Ground state of 4 logarithmic charges on the interval (−2, 3) beside 3 fixed charges

4 classical unit charges move on the interval (−2, 3), with the pair energy −ln|x − x′|. Each also has the energy U(x) = −(1/2) ln|x + 2| − (1/2) ln|x| − 3 ln|x − 3|, from a charge 1/2 fixed at −2, a charge 1/2 fixed at 0 and a charge 3 fixed at 3. Find the lowest energy E₀, and how many charges lie on each side of 0.

Bounds, including the cost of any other n, are rounded outwards (lower ones down, upper ones up). Gaps come from the printed bounds.

With the order fixed, and the number n of charges left of 0, every term is convex, so the energy lies above its tangent plane and a stationary point is that sector's minimum. Following Stieltjes, let y = Π(x − x_i). The force on x_i from the other mobile charges is y″/(2y′), and must equal U′ = −(1/2)/(x + 2) − (1/2)/x − 3/(x − 3). So (x³ − x² − 6x)y″ + (8x² + 8x − 6)y′ vanishes at all 4 zeros of y, and is a multiple of y. The leading power fixes the factor as 44x + λ, with λ still free.

Moving 44xy to the left leaves a tridiagonal eigenvalue problem for λ:
1 ↦ −44x
x ↦ −36x² + 8x − 6
x² ↦ −26x³ + 14x² − 24x
x³ ↦ −14x⁴ + 18x³ − 54x²
x⁴ ↦ 20x⁴ − 96x³
The leading minors of λ minus this matrix, by the three-term recursion, are
λ
λ² − 8λ − 264
λ³ − 22λ² − 1016λ + 3696
λ⁴ − 40λ³ − 2024λ² + 33216λ + 304128
λ⁵ − 60λ⁴ − 2568λ³ + 103264λ² + 1005312λ − 11049984

The last has 5 real roots. Each gives a y with a different n, as isolating its zeros in interval arithmetic shows, so every sector is covered. Σx and E use the unrounded zeros.
λ | Σx | zeros | n | E, at least
−42.143 | −4.439 | −1.896, −1.481, −0.846, −0.216 | 4 | −14.3852
−14.264 | −2.447 | −1.87, −1.346, −0.536, 1.305 | 3 | −16.539538
6.98 | −0.93 | −1.839, −1.172, 0.521, 1.56 | 2 | −16.4498
35.732 | 1.124 | −1.76, 0.206, 0.896, 1.781 | 1 | −14.0722
73.695 | 3.835 | 0.11, 0.543, 1.209, 1.974 | 0 | −8.4090
Each sector attains its E, so −16.539538 ≤ E₀ ≤ −16.539537, with n = 3. Any other n costs at least 0.089 more. For n = 3, y ≈ x⁴ + 2.447x³ − 0.6552x² − 4.186x − 1.761.

Cluster bounds, for comparison. Averaging over all subsets of m charges, E is 12/(m(m − 1)) times the mean energy of a subset in the weaker field tU, with t = (m − 1)/3. The same equation gives a subset's minimum. The last column is the gap per pair, relative to the unit coupling.
m | t | best positions | minimum | factor | lower bound | gap
2 | 1/3 | −1.744, 1.155 | −3.31484 | 6 | −19.890 | 56%
3 | 2/3 | −1.831, −0.885, 1.266 | −8.88378 | 2 | −17.768 | 20%